Lowest energy at 6 flux quanta per cell in a hexagonal lattice with plane group p3

A spinless charge in the infinite plane has H = (−i∇ − A)² + V, with

V = 0.05 C₁ − 0.05 C₂ − 0.05 C₃
C₁ = cos x + cos y + cos(x − y)
C₂ = sin x − sin y − sin(x − y)
C₃ = sin(2x − y) − sin(x − 2y) − sin(x + y)

The coordinates are the phases bᵢ·r of the cell's reciprocal basis, so ∇² = ∂x² + ∂x∂y + ∂y², with energies in units of ħ²b₁²/2m. Reciprocal vectors G = (h, j) have integer entries, and |G|² = h² + hj + j². Lengths are in units of 1/b₁. The field B = curl A is uniform, and B times the cell's area is 2π × 6. Bound the bottom E₀ of the spectrum.

Bounds are rounded outwards (lower ones down, upper ones up) unless marked ≈, and the factors exp(−X/2) and √(1 − exp(−X)) below are rounded up. Percentages come from the printed numbers.

The cell's area is 4π²/√0.75, so B ≈ 0.82699334, and without V the Landau levels are (2n + 1)B. Term by term V ≥ −(0.05×3 + 0.05×3 + 0.05×3) = −0.45, and subdividing the cell proves V ≥ v = −0.205. Hence E₀ ≥ B + v ≥ 0.621. By the diamagnetic inequality, E₀ is also at least its value with no field, which plane waves put above −0.010. To mix the two, let K = (−i∇ − A)² ≥ B and write H = 0.9K + (0.1K + V). The bracket is at least the bottom of −0.1∇² + V, which plane waves put above −0.082. So E₀ ≥ 0.9B − 0.082 ≥ 0.662, better than either.

Let P project on the lowest Landau level. It turns a wave exp(iG·r) into exp(−X/2) times a unitary, with X = |G|²/2B. These are the waves of V and V²:

wave | G² | sum of coefficients' sizes ≤ | X | exp(−X/2) ≤
C₁ | 1 | 3 | 0.6046 | 0.740
C₂ | 1 | 3 | 0.6046 | 0.740
C₃ | 3 | 3 | 1.814 | 0.404
C₄ = cos(2x − y) + cos(x − 2y) + cos(x + y) | 3 | 3 | 1.814 | 0.404
C₆ = sin 2x − sin 2y − sin(2x − 2y) | 4 | 3 | 2.42 | 0.299
C₇ = cos(3x − y) + cos(2x − 3y) + cos(x + 2y) | 7 | 3 | 4.23 | 0.121
C₈ = sin(3x − y) − sin(2x − 3y) − sin(x + 2y) | 7 | 3 | 4.23 | 0.121
C₉ = cos(3x − 2y) + cos(2x + y) + cos(x − 3y) | 7 | 3 | 4.23 | 0.121
C₁₀ = sin(3x − 2y) − sin(2x + y) − sin(x − 3y) | 7 | 3 | 4.23 | 0.121
C₁₁ = cos 3x + cos 3y + cos(3x − 3y) | 9 | 3 | 5.44 | 0.066
C₁₂ = cos(4x − 2y) + cos(2x − 4y) + cos(2x + 2y) | 12 | 3 | 7.26 | 0.027

So ‖PVP‖ ≤ 0.15×0.74 + 0.15×0.74 + 0.15×0.404 = 0.2826. Each wave leaks out of the level with amplitude √(1 − exp(−X)), so the squared coupling to higher levels is at most (0.15×0.674 + 0.15×0.674 + 0.15×0.915)² ≤ 0.1153. It's also at most ‖PV²P‖, and
V² = 0.01125 + 0.005 C₂ + 0.0025 C₄ − 0.0025 C₆ − 0.0025 C₇ − 0.0025 C₈ + 0.0025 C₉ − 0.0025 C₁₀ + 0.0025 C₁₁ − 0.00125 C₁₂
makes that at most 0.01125 + 0.015×0.74 + 0.0075×0.404 + 0.0075×0.299 + 0.0075×0.121 + 0.0075×0.121 + 0.0075×0.121 + 0.0075×0.121 + 0.0075×0.066 + 0.00375×0.027 ≤ 0.0319. The two blocks of H are at least B − 0.2826 ≥ 0.5443 and 3B + v ≥ 2.2759. The 2×2 matrix with that diagonal and squared coupling 0.0319 gives E₀ ≥ 0.526, which is no improvement. From above, the level's Gaussian state damps each wave by exp(−X). Centred at (2/3, 4/3)π, where C₁ ≈ −1.50, C₂ ≈ 2.60 and C₃ ≈ 0, it gives E₀ ≤ 0.716.

The unitaries for (1, 0) and (0, 1) commute up to exp(±2πi × 1/6), so they reduce to 6×6 clock and shift matrices, times phases exp(iθ₁) and exp(iθ₂). Now let P keep N levels. At each θ, Ritz's method gives an upper bound. Any E < (2N + 1)B + v is a lower one if no eigenvalue falls below it on subtracting [PV²P − (PVP)²]/[(2N + 1)B + v − E] (Schur). The best state's energy is stationary in θ, so a grid of half-spacing δ misses it by at most ½Σ|V(G)|(|h| + |j|)²δ² ≈ 0.762δ², an allowance that the lower bounds include.

N | (2N + 1)B + v | E₀ ≥ | E₀ ≤ | width/(B − E₀) | allowance for θ | time
1 | 2.28 | 0.7062 | 0.7105 | 3.6% | 7.2×10⁻⁵ | 2.4 s
2 | 3.93 | 0.70731 | 0.70801 | 0.59% | 8.0×10⁻⁶ | 4.2 s
4 | 7.24 | 0.70750 | 0.70762 | 0.10% | 8.0×10⁻⁶ | 6.5 s
8 | 13.85 | 0.7075196 | 0.7075278 | 0.0069% | 8.0×10⁻⁶ | 15 s

So 0.7075196 ≤ E₀ ≤ 0.7075278, and the lattice lowers the energy by between 0.1194655 and 0.1194738. The lowest level's upper bound alone finds 98% of the proved 0.1194655. At other fields:

flux quanta | B | E₀ | B − E₀
0 | 0 | [−0.010, −0.009] | [0.009, 0.010]
3 | 0.4135 | [0.338, 0.340] | [0.073, 0.076]
6 | 0.82699334 | [0.7075196, 0.7075278] | [0.1194655, 0.1194738]
12 | 1.65399 | [1.497, 1.498] | [0.155, 0.157]